3 spin-polarized fermions with Coulomb and harmonic forces in 3D

In the 3D continuum (ħ = 1), 3 spin-polarized fermions have H = Σ pᵢ²/2 + Σ (−1/rᵢⱼ + rᵢⱼ²/10), with 3 pairs. Bound the lowest energy E at zero total momentum.

Final and intermediate bounds are rounded outwards (lower ones down, upper ones up), with their coefficients rounded in the safe direction. Gaps come from the printed numbers.

1. Hall and Post's identity. At zero total momentum Σ pᵢ² = Σ (pᵢ − pⱼ)²/3, so H is 2/3 of a sum over pairs of h = −∇² − 3/(2r) + 0.15r². All 3 pairs are odd in r.

2. A Coulomb envelope. Positive powers of r are convex in 1/r, so they lie above their tangents, and −∇² − g/r ≥ −g²/(2ℓ + 2)² at angular momentum ℓ.
Touching at r = 2, h ≥ −∇² + 1.8 − 3.9/r ≥ 1.8 − 3.9²/16 ≥ 0.8493 for odd pairs.
So E ≥ 2·0.8493 ≥ 1.698.

3. Local energies. If φu > 0 and Q = r(h − ε)(φu)/φ ≥ 0, then h ≥ ε at that angular momentum, by Barta's inequality. The polynomial u is the series solution of Q = 0, cut off and rounded down.
Odd pairs are lowest at ℓ = 1.
ε = 1.15, φ = r·exp(−0.44r − 0.15r²): Q = −ru″ − (4 − 0.88r − 0.6r²)u′ + (0.26 + 0.1564r − 0.264r² + 0.06r³)u.
Then u = 1 + 0.065r gives Q ≥ 0.230r − 0.215r² + 0.0428r³ + 0.0039r⁴ ≥ r(r − 1.98)²(0.05824 + 0.0039r), term by term.
ε = 1.175, φ = r·exp(−0.74r − 0.15r²): Q = −ru″ − (4 − 1.48r − 0.6r²)u′ + (1.46 − 0.2226r − 0.444r² + 0.06r³)u.
Then u = 1 + 0.365r + 0.0850r² gives Q ≥ 0.0005r + 0.06945r² − 0.01899r³ − 0.01584r⁴ + 0.0051r⁵ ≥ r²(r − 2.56)²(0.01027 + 0.0051r), term by term.
ε = 1.183, φ = r·exp(−0.84r − 0.15r²): Q = −ru″ − (4 − 1.68r − 0.6r²)u′ + (1.86 − 0.3886r − 0.504r² + 0.06r³)u.
Then u = 1 + 0.465r + 0.1257r² + 0.01391r³ gives Q ≥ 0.0005r + 0.000075r² + 0.023611r³ − 0.015821r⁴ + 0.00053136r⁵ + 0.0008346r⁶ ≥ r³(r − 2.311)²(0.0043888 + 0.0008346r), term by term.
The first polynomial gives E ≥ 2·1.15 = 2.3, and the last E ≥ 2·1.183 = 2.366.

4. A trial state. Fill the unit oscillator's orbitals, labelled by Cartesian quanta: (0,0,0) (1,0,0) (0,1,0) for all spins parallel. The pair distribution follows from the form factors ⟨a|e^(ik·r)|b⟩, quoted without e^(−x/2), where x = k²/2. Each mode contributes the Laguerre polynomial Lₙ(y) on the diagonal, and the squared modulus (m!/n!)y^(n−m)[Lₘ^(n−m)(y)]² between m < n quanta, with y half the square of that component of k. The squared form factors between different orbitals average to x/3 for (0,0,0)(1,0,0), (0,0,0)(0,1,0); x²/15 for (1,0,0)(0,1,0).
Averaged over directions, the square of the diagonal form factors' sum is 9 − 4x + 8x²/15.
Exchange removes the sum of all squared moduli, 3 + 8x²/15.
Halving the rest, Σ⟨e^(ik·rᵢⱼ)⟩ = (3 − 2x)e^(−x). By Fourier transformation, xʲe^(−x) adds to ⟨rˢ⟩ the Gaussian's value times (−s/2)(1 − s/2)…(j − 1 − s/2).
In Σ⟨1/rᵢⱼ⟩ the powers of x count as 1, 1/2 times √(2/π), which gives (3 − 1)·√(2/π) ≥ 1.5957.
In Σ⟨rᵢⱼ²⟩ the powers of x count as 1, −1 times 3, which gives (3 + 2)·3 = 15.
No particle can lose a quantum, so the centre of mass is in its ground state, and the relative motion has the oscillator energy 2 + 3 = 5, half of it kinetic.

5. The upper bound. Stretching that state by t gives ⟨H⟩ ≤ 5/(2t²) − 1.5957/t + 3t²/2. At t = 1.03, E ≤ 2.399.

Result: 2.366 ≤ E ≤ 2.399. Relative to the trial state's kinetic energy, (5/2)/1.03² ≈ 2.36, the gaps are 29.7% (Coulomb envelope), 4.2% (first polynomial) and 1.4% (last polynomial). The pair's numerical solution, which guided each ε, would give 2.380 (uncertified).

Second case. 3 spin-polarized fermions have H = Σ pᵢ²/2 + Σ (−1/rᵢⱼ + rᵢⱼ²/2), with 3 pairs.

1. Hall and Post's identity. At zero total momentum Σ pᵢ² = Σ (pᵢ − pⱼ)²/3, so H is 2/3 of a sum over pairs of h = −∇² − 3/(2r) + 3r²/4. All 3 pairs are odd in r.

2. A Coulomb envelope.
Touching at r = 1.4, h ≥ −∇² + 4.41 − 5.616/r ≥ 4.41 − 5.616²/16 ≥ 2.4387 for odd pairs.
So E ≥ 2·2.4387 ≥ 4.877.

3. Local energies.
Odd pairs are lowest at ℓ = 1.
ε = 3.15, φ = r·exp(−0.7r − 0.34r²): Q = −ru″ − (4 − 1.4r − 1.36r²)u′ + (1.3 − 0.24r − 0.952r² + 0.2876r³)u.
Then u = 1 + 0.32r gives Q ≥ 0.02 + 0.624r − 0.594r² − 0.0171r³ + 0.0920r⁴ ≥ r(r − 1.531)²(0.26460 + 0.0920r), term by term.
ε = 3.20, φ = r·exp(−r − 0.34r²): Q = −ru″ − (4 − 2r − 1.36r²)u′ + (2.5 − 0.8r − 1.36r² + 0.2876r³)u.
Then u = 1 + 0.625r + 0.201r² gives Q ≥ 0.0025r + 0.2965r² − 0.1765r³ − 0.09361r⁴ + 0.05780r⁵ ≥ r²(r − 1.7)²(0.102 + 0.05780r), term by term.
ε = 3.221, φ = r·exp(−1.2r − 0.34r²): Q = −ru″ − (4 − 2.4r − 1.36r²)u′ + (3.3 − 1.261r − 1.632r² + 0.2876r³)u.
Then u = 1 + 0.825r + 0.3441r² + 0.06871r³ gives Q ≥ 0.0005r + 0.000105r² + 0.16469r³ − 0.13061r⁴ − 0.013172r⁵ + 0.019760r⁶ ≥ r³(r − 1.724)²(0.054960 + 0.019760r), term by term.
ε = 3.228, φ = r·exp(−1.4r − 0.34r²): Q = −ru″ − (4 − 2.8r − 1.36r²)u′ + (4.1 − 1.788r − 1.904r² + 0.2876r³)u.
Then u = 1 + 1.025r + 0.5284r² + 0.1545r³ + 0.02713r⁴ gives Q ≥ 0.0005r + 0.00178r² + 0.0000788r³ + 0.057919r⁴ − 0.043122r⁵ − 0.0072214r⁶ + 0.0078025r⁷ ≥ r⁴(r − 1.71)²(0.01946 + 0.0078025r), term by term.
The first polynomial gives E ≥ 2·3.15 = 6.3, and the last E ≥ 2·3.228 = 6.456.

4. A trial state. As in the last case.

5. The upper bound. Stretching that state by t gives ⟨H⟩ ≤ 5/(2t²) − 1.5957/t + 15t²/2. At t = 0.71, E ≤ 6.493.

Result: 6.456 ≤ E ≤ 6.493. Relative to the trial state's kinetic energy, (5/2)/0.71² ≈ 4.96, the gaps are 32.6% (Coulomb envelope), 3.9% (first polynomial) and 0.75% (last polynomial). The pair's numerical solution would give 6.474 (uncertified).